Inner projections for two electrons on a 4-sphere

Two electrons on the surface of a 4-sphere in ℝ⁵ have H = −½(∇₁² + ∇₂²) + V, with V = 0.8/r along the chord r, for unit radius. For a radius of 0.8 bohr the energy is E/0.64 hartree. E is the third level of symmetry ¹S, whose states are functions of r alone.

Bounds are rounded outwards (lower ones down, upper ones up). Gaps come from the printed numbers.

Write the state as f(r) times the free state with orbital momenta 0 and 0. On f, H = K + V, and means ⟨…⟩ have the weight r³(4 − r²) on [0, 2]. Here Krᵏ = ¼k(k + 6) rᵏ − k(k + 2) rᵏ⁻², so Kr = −3/r + (7/4)r, Kr² = −8 + 4r², Kr³ = −15r + (27/4)r³ and Kr⁴ = −24r² + 10r⁴. Its levels are 0, 4, 10, 18, 28, … ⟨Krᵏ⟩ = 0 and ⟨r⟩ = 48/35 give ⟨r⁻¹⟩ = 4/5, ⟨r²⟩ = 2, ⟨r³⟩ = 64/21, ⟨r⁴⟩ = 24/5, ⟨r⁵⟩ = 256/33, ⟨r⁶⟩ = 64/5, ⟨r⁷⟩ = 3072/143, ⟨r⁸⟩ = 256/7 and ⟨r⁹⟩ = 4096/65.

Schwarz's inequality gives V ≥ |g⟩⟨g|/⟨g²/V⟩ for any g. Choosing g = (K − ε)f makes this weaker repulsion solvable: it lifts as many of K's levels above ε as the quadratic form G = ⟨fg⟩ + ⟨g²/V⟩ has negative directions. Try f = 1 − (5/4)r² + (5/16)r⁴, with Kf = 10 − (25/2)r² + (25/8)r⁴ and 1/V = r/0.8:
⟨f²⟩ = ⟨1 − (5/2)r² + (35/16)r⁴ − (25/32)r⁶ + (25/256)r⁸⟩ = 1 − 5 + 21/2 − 10 + 25/7 = 1/14
⟨rf²⟩ = ⟨r − (5/2)r³ + (35/16)r⁵ − (25/32)r⁷ + (25/256)r⁹⟩ = 48/35 − 160/21 + 560/33 − 2400/143 + 80/13 = 464/5005.
So G = (116/1001)(ε − 10)² − (1/14)(ε − 10), negative from 10.000 to 10.616. Hence E ≥ 10.616.

At ε = 10.837, one of three levels must be lifted:
f = 1 + 0.1866r − 1.119r² − 0.4551r³ + 0.4943r⁴
g = −0.5598/r − 1.885 + 5.1308658r − 4.212597r² + 1.8599937r³ − 0.4137291r⁴
⟨fg⟩ ≈ −0.0772656
⟨g²/V⟩ ≈ 0.0772070.
G ≈ −0.0000586 < 0, so E ≥ 10.837. Bazley's projection on 3, 4, 8, 16 and 32 of K's eigenfunctions gives 10.693, 10.781, 10.8304, 10.8371 and 10.83813.

Building f from the first n of 1, r, r², …, with Rayleigh–Ritz in the same, encloses E. Gaps are relative to V's shift of this level, about 0.838.
n | lower | upper | gap | time
6 | 10.8382809 | 10.8382833 | 0.00029% | 20 ms
8 | 10.83828323226 | 10.83828323261 | 4.2×10⁻⁸% | 30 ms
So 10.83828323226 ≤ E ≤ 10.83828323261.